Lower bounds from smaller clusters, for charges (+3, −2, −1, −1) of masses (∞, 1.5, 1, 1)

Four point charges move in continuous three-dimensional space, with H = Σ pᵢ²/2mᵢ + Σᵢ<ⱼ qᵢqⱼ/rᵢⱼ and ħ = 1. Particles 1 to 4 have charges +3, −2, −1, −1 and masses ∞, 1.5, 1, 1. E is the bottom of the spectrum, with identical particles symmetric in space. Labels such as 12 name groups of particles. Bound E by splitting H.

Bounds are rounded outwards (lower ones down, upper ones up). Gaps, and percentages of them, come from the printed numbers.

If H is split into pieces, E is at least the sum of their ground energies. An attraction −g/r with kinetic energy νk²/2, where the momentum k is conjugate to the separation, has the ground energy −g²/(2ν). An isolated pair has ν = 1/mᵢ + 1/mⱼ:
attracting pairs | g | ν | energy alone
12 | 6 | 2/3 | −27
13, 14 | 3 | 1 | −4.5

Drop the repulsions (23, 24, 34) and divide each particle's kinetic energy equally among its attractions. Rounded down, the pairs get ν₁₂ = 2/3; ν₁₃ = ν₁₄ = 1, so E ≥ −½[36/(2/3) + 2 × 9/1] = −36.000. Letting each k mix in the other particles' momenta was found to gain under 2%.

A triple can also keep part of a repulsion. Each takes a positive part of the kinetic form, which fixes its three ν (rounded here, with their shares of the isolated values; the rest of each is spent in triples that lack that pair). Its energy is at least inf (hφ)/φ for its Hamiltonian h and any φ > 0 (Barta). Here log φ is a polynomial of 255 terms in compactified distances, and Bernstein expansions verify the infimum. With optimized shares:
123 (and likewise 124): potential −3/r₁₂ − 2.1/r₁₃ + 2/r₂₃, with ν₁₂ = 0.3333 (50%), ν₁₃ = 0.3301 (33%), ν₂₃ = 0.6174 (37%). Its pair 12 alone would have −13.50, and the triple is above −13.5697.
134: potential −0.9/r₁₃ − 0.9/r₁₄ + 1/r₃₄, with ν₁₃ = 0.6684 (67%), ν₁₄ = 0.6684 (67%), ν₃₄ = 1.3306 (67%). Its pair 13 alone would have −0.6059, and the triple is above −0.6099.
So E ≥ −2 × 13.5697 − 0.6099 ≥ −27.750.

From above, 200 correlated Gaussians give E ≤ −27.599, in ball arithmetic. Relative to that energy:
pieces | E ≥ | gap | seconds
pairs, equal shares | −36.000 | 30% | –
triples | −27.750 | 0.55% | 37
Thus −27.750 ≤ E ≤ −27.599, from the row for triples. Triples close 98% of the gap that pairs leave.

The rest is uncertified. The triples' own trial energies add up to −27.655, so up to about 63% of their gap comes from bounding them, and the rest from the splitting. With the repulsions dropped, the best triples would give about −36.0. In the Gaussian state the repulsion is 3.08 (23, 24) and 0.349 (34), or 41% of the pairs' gap of 8.401. Each triple's mean in that state exceeds its bound. The last column is the loss, relative to |E|, of the best splitting without that triple and its copies.
triple | mean | excess, over all copies | loss without it
123 (×2) | −13.5080 | 0.1234 | 24%
134 | −0.5833 | 0.0266 | 1.8%

The relaxations' optimal ⟨1/r⟩, beside the Gaussian state's:
pairs | coupling | triples' optimum | Gaussians
12 | −6 | 9.0 | 8.97
13, 14 | −3 | 0.81 | 0.798
23, 24 | +2 | 0.75 | 0.769
34 | +1 | 0.25 | 0.349